Casimir inequalities for the spin-2 Heisenberg J₂–J₃ chain

Each site n ∈ ℤ has a spin Sₙ of length 2 (ħ = 1), and

H = Σₙ [Sₙ·Sₙ₊₂ + Sₙ·Sₙ₊₃].

Bound the ground-state energy per site, e, in exact rationals by adding angular momenta.

Bounds are rounded outwards (lower ones down, upper ones up), but a fraction's decimal after ≈ is rounded to the nearest. The gap and percentages come from the printed bounds, and the one after “at most” is rounded up.

Averaged over n, let x = ⟨Sₙ·Sₙ₊₂⟩ and y = ⟨Sₙ·Sₙ₊₃⟩, so that e = x + y. A block here is two groups of spins, with one coupling inside each and one between them. The pairs in a group of total length A add up to [A(A + 1) − Σs(s + 1)]/2, and groups of lengths A ≥ B have a scalar product in [−B(A + 1), AB]. A block's lowest level is a linear inequality on the means, and a linear program combines these.

Single bonds give x ≥ −6 and y ≥ −6, so e ≥ −6 − 6 = −12.

Blocks of three spins:
- S₄·(S₁ + S₂) ≥ −2×(4 + 1), so x + y ≥ −10 (the last optimum had −12).
Then e = (x + y) ≥ −10. An optimal point is x = −5, y = −5.

Blocks of four spins:
- S₄·(S₁ + S₂ + S₇) ≥ −2×(6 + 1), so x + 2y ≥ −14 (was −15).
- S₄·(S₁ + S₂ + S₆) ≥ −2×(6 + 1), so 2x + y ≥ −14 (was −15).
Then e = (1/3)(x + 2y) + (1/3)(2x + y) ≥ −14/3 − 14/3 = −28/3 ≈ −9.3333. An optimal point is x = −14/3, y = −14/3.

Blocks of five spins:
- S₄·(S₁ + S₂ + S₆ + S₇) ≥ −2×(8 + 1), so x + y ≥ −9 (was −28/3).
Then e = (x + y) ≥ −9. An optimal point is x = −5, y = −4. Such blocks of six gain nothing in x and y alone.

Bring in the uncoupled p = ⟨Sₙ·Sₙ₊₁⟩, which must cancel in the end:
- With S₃ + S₄ of length 0, 1, 2, 3 or 4, 4 (S₁ + S₆)·(S₃ + S₄) + 5 S₃·S₄ is at least −30, −45, −55, −60 or −60, so 8x + 8y + 5p ≥ −60.
- With S₁ + S₃ of length 0, 1, 2, 3 or 4, −S₂·(S₁ + S₃) + S₁·S₃ is at least −6, −7, −7, −6 or −4, so x − 2p ≥ −7.
- S₄·(S₁ + S₇) ≥ −2×(4 + 1), so y ≥ −5.
Then e = (2/21)(8x + 8y + 5p) + (5/21)(x − 2p) + (5/21)y ≥ −40/7 − 5/3 − 25/21 = −60/7 ≈ −8.5714. An optimal point is x = −25/7, y = −5, p = 12/7.

Bring in the uncoupled q = ⟨Sₙ·Sₙ₊₄⟩, r = ⟨Sₙ·Sₙ₊₅⟩ and t = ⟨Sₙ·Sₙ₊₆⟩, which must cancel in the end:
- With S₁ + S₂ + S₃ + S₆ of length 0, 1, 2, 3, 4, 5, 6, 7 or 8, −5 S₇·(S₁ + S₂ + S₃ + S₆) + 2 (S₁·S₂ + S₁·S₃ + S₁·S₆ + S₂·S₃ + S₂·S₆ + S₃·S₆) is at least −24, −32, −38, −42, −44, −44, −42, −38 or −32, so 2x + 2y − p − 3q − 3r − 5t ≥ −44.
- With S₁ + S₂ + S₆ + S₇ of length 0, 1, 2, 3, 4, 5, 6, 7 or 8, 7 S₄·(S₁ + S₂ + S₆ + S₇) + 2 (S₁·S₂ + S₁·S₆ + S₁·S₇ + S₂·S₆ + S₂·S₇ + S₆·S₇) is at least −24, −43, −60, −68, −74, −78, −80, −80 or −78, so 7x + 7y + 2p + q + 2r + t ≥ −40.
- With S₁ + S₃ + S₇ of length 0, 1, 2, 3, 4, 5 or 6, −2 S₂·(S₁ + S₃ + S₇) + S₁·S₃ + S₁·S₇ + S₃·S₇ is at least −9, −12, −14, −15, −15, −14 or −12, so x − 4p + q − 2r + t ≥ −15.
- With S₂ + S₅ of length 0, 1, 2, 3 or 4, −S₁·(S₂ + S₅) + S₂·S₅ is at least −6, −7, −7, −6 or −4, so y − p − q ≥ −7.
- S₁·S₆ ≤ 2×2, so r ≤ 4.
Then e = (4/135)(2x + 2y − p − 3q − 3r − 5t) + (17/135)(7x + 7y + 2p + q + 2r + t) + (1/27)(x − 2p) + (1/45)(x − 4p + q − 2r + t) + (8/135)(y − p − q) − (16/135)r ≥ −176/135 − 136/27 − 7/27 − 1/3 − 56/135 − 64/135 = −352/45 ≈ −7.8222. An optimal point is x = −163/45, y = −21/5, p = 76/45, q = 10/9, r = 4, t = 34/15.

All two-group blocks of up to six among seven consecutive spins, with 6 unknowns, stay at −352/45. The uncoupled p, q, r and t were picked with hindsight, by trying subsets of the means in this program's certificate.

From above, take products of blocks in which two groups at full length are coupled to their least total spin. The projection theorem gives the moments, and a bond between blocks has their product. Periods of 1, 2, 3, 4 and 6 sites were searched.
- Single spins, repeated every six sites: point S₁, S₂, S₆ up and S₃, S₄, S₅ down. Then x = (−4×4 + 2×4)/6 = −4/3 and y = −4, so e ≤ −16/3 ≈ −5.3333.
- Pairs: nothing lower was found.
- Up to four spins: nothing lower was found.

Numerically, weighted clusters of 6 spins certify e ≥ −8.104 (0.2 s), and a matrix-product state of bond dimension 32 certifies e ≤ −7.194 (1 s). The gap between the rational bounds −352/45 and −16/3 is 2.49, about 35% of |e| ≈ 7.194. By the numerical bounds, the rational lower bound's own error is at most 26% of that gap.

The matrix-product state has x = −3.3373, y = −3.8570, p = 1.4200, q = 0.3712, r = 3.5414 and t = 2.0948 (uncertified). Its excess over −352/45, which includes its own error, is the sum of each inequality's slack times its multiplier:

inequality | slack | multiplier | product
2x + 2y − p − 3q − 3r − 5t ≥ −44 | 5.9796 | 4/135 | 0.1772
7x + 7y + 2p + q + 2r + t ≥ −40 | 2.0287 | 17/135 | 0.2555
x − 2p ≥ −7 | 0.8227 | 1/27 | 0.0305
x − 4p + q − 2r + t ≥ −15 | 1.3659 | 1/45 | 0.0304
y − p − q ≥ −7 | 1.3518 | 8/135 | 0.0801
r ≤ 4 | 0.4586 | 16/135 | 0.0544

These products, from the rounded means, add up to 0.6281.

With coupling J on the y bonds, e = x + Jy. Keep to coupled pairs. Other blocks then matter too:
- S₃·(S₁ + S₅) ≥ −2×(4 + 1), so x ≥ −5.

J | optimal x, y | e ≥
0 to 1 | −5, −4 | −5 − 4J
1 to 4 | −4, −5 | −4 − 5J